Effective mass along ∇y from the ground state's density, in an orthorhombic lattice with space group Pnnn

In the infinite continuum, H = −∇² + (∇²√ρ)/√ρ has ground state √ρ, where

ρ = 1 + 0.5 C₁ − 0.3 C₂ − 0.9 C₃
C₁ = sin x sin y
C₂ = sin y sin z
C₃ = cos x cos y cos z

The coordinates are the phases of the reciprocal basis vectors, in which ∇² = ∂x² + 0.75∂y² + 1.25∂z². For small k along ∇y the lowest band is φ|k|². Bound φ = m/m*, which is also a mean-field condensate's superfluid fraction at this density.

Bounds are rounded outwards (lower ones down, upper ones up). Percentages come from the printed numbers.

For periodic u, the state √ρ exp(iκ(y + u)) has energy κ²J, where J = ⟨ρ|∇(y + u)|²⟩ is a mean over the cell. The best u is exact to order κ², so φ = min J/0.75. Subdividing the cell proves 0.09 ≤ ρ ≤ 1.91, so φ ≥ 0.09. By Cauchy–Schwarz, any conserved current also gives a lower bound. A uniform one gives φ ≥ 1/⟨1/ρ⟩ ≥ 0.74, and straight streamlines (Leggett) the mean of each line's harmonic mean, φ ≥ 0.77. At fixed y, ρ averages to 1, so no u(y) improves on φ ≤ 1.

Any u has a residual r = ∇·ρ∇(y + u), and correcting it would lower J by exactly ⟨r (−∇·ρ∇)⁻¹ r⟩. Replacing ρ there by its extremes puts the minimum between J − R/0.09 and J − R/1.91, where R = ⟨r (−∇²)⁻¹ r⟩. These twelve waves are needed, with −∇²f = tf:

wave | t | mean square
f₁ = sin x cos y | 1.75 | 1/4
f₂ = cos y sin z | 2 | 1/4
f₃ = cos x sin y cos z | 3 | 1/8
f₄ = sin 2y | 3 | 1/2
f₅ = sin 2x cos z | 5.25 | 1/4
f₆ = sin x sin 2y sin z | 5.25 | 1/8
f₇ = cos x sin 2z | 6 | 1/4
f₈ = cos 2x sin 2y | 7 | 1/4
f₉ = sin 2y cos 2z | 8 | 1/4
f₁₀ = sin 2x cos 2y cos z | 8.25 | 1/8
f₁₁ = cos x cos 2y sin 2z | 9 | 1/8
f₁₂ = cos 2x sin 2y cos 2z | 12 | 1/8

∇y·∇C₁ = 0.75 f₁, ∇y·∇C₂ = 0.75 f₂ and ∇y·∇C₃ = −0.75 f₃. So u = 0 has r = 0.375 f₁ − 0.225 f₂ + 0.675 f₃ and R = 0.375²×(1/4)/1.75 + 0.225²×(1/4)/2 + 0.675²×(1/8)/3 ≈ 0.04540, giving 0.327 ≤ φ ≤ 0.969, which gains nothing from below. Next vary u in f₁, f₂ and f₃.

−∇·(C₁∇f₁) = (3/8) f₄ − (7/8) f₈
−∇·(C₂∇f₁) = (5/4) f₆
−∇·(C₃∇f₁) = (1/2) f₅ + (7/8) f₁₀
−∇·(C₁∇f₂) = (11/8) f₆
−∇·(C₂∇f₂) = (3/8) f₄ − f₉
−∇·(C₃∇f₂) = (5/8) f₇ + f₁₁
−∇·(C₁∇f₃) = (13/16) f₅ − (19/16) f₁₀
−∇·(C₂∇f₃) = (7/8) f₇ − (5/4) f₁₁
−∇·(C₃∇f₃) = (3/16) f₄ + (7/16) f₈ + (1/2) f₉ + (3/4) f₁₂

With coefficients c₁, c₂ and c₃, J = 0.75 − 0.1875 c₁ + 0.1125 c₂ − 0.16875 c₃ + 0.4375 c₁² + 0.5 c₂² + 0.375 c₃². Near its minimum, u = 0.21 f₁ − 0.11 f₂ + 0.23 f₃ has J ≈ 0.7046 and
r = 0.0075 f₁ − 0.005 f₂ − 0.015 f₃ − 0.0129375 f₄ + 0.0010625 f₅ + 0.154375 f₆ − 0.0015 f₇ + 0.1824375 f₈ + 0.1365 f₉ + 0.3019375 f₁₀ − 0.18525 f₁₁ + 0.15525 f₁₂.
Then R ≈ 0.00450 (its largest parts being 31% from f₁₀, 26% from f₈ and 13% from f₉), so 0.872 ≤ φ ≤ 0.937. The best u has the symmetry of ∇y·∇ρ, and all such waves up to a cutoff give:

symmetrized waves in u | J/0.75 ≤ | φ ≥ | φ ≤ | width/(1 − φ) | time
4 with t ≤ 3 | 0.940 | 0.873 | 0.937 | 93% | 0.9 ms
9 with t ≤ 6.75 | 0.939 | 0.879 | 0.936 | 83% | 0.8 ms
23 with t ≤ 12 | 0.9327 | 0.9230 | 0.9322 | 13% | 5 ms
54 with t ≤ 21 | 0.9317 | 0.9295 | 0.9316 | 3.1% | 1 ms
119 with t ≤ 36.75 | 0.93141 | 0.93095 | 0.93139 | 0.64% | 2 ms
262 with t ≤ 62.25 | 0.931347 | 0.931271 | 0.931344 | 0.11% | 18 ms
564 with t ≤ 102.75 | 0.9313355 | 0.9313274 | 0.9313351 | 0.011% | 33 ms

So 1.0737273 ≤ m*/m ≤ 1.0737363. Second order in ρ − 1 gives 1 − 0.04540/0.75, which is provably too high, by about 12% of 1 − φ. Along ∇x, φ lies in [0.9220, 0.9221], so that direction is heavier. Along ∇z, φ lies in [0.9365, 0.9366], so that direction is lighter.

Changing the modulation gives:

ρ | second order | certified φ
1 + 0.25 C₁ − 0.15 C₂ − 0.45 C₃ | 0.9849 | [0.9844, 0.9845]
1 − 0.3 C₂ − 0.9 C₃ | 0.9663 | [0.9633, 0.9634]
1 + 0.5 C₁ − 0.9 C₃ | 0.9479 | [0.9424, 0.9425]
1 + 0.5 C₁ − 0.3 C₂ | 0.9648 | [0.9624, 0.9625]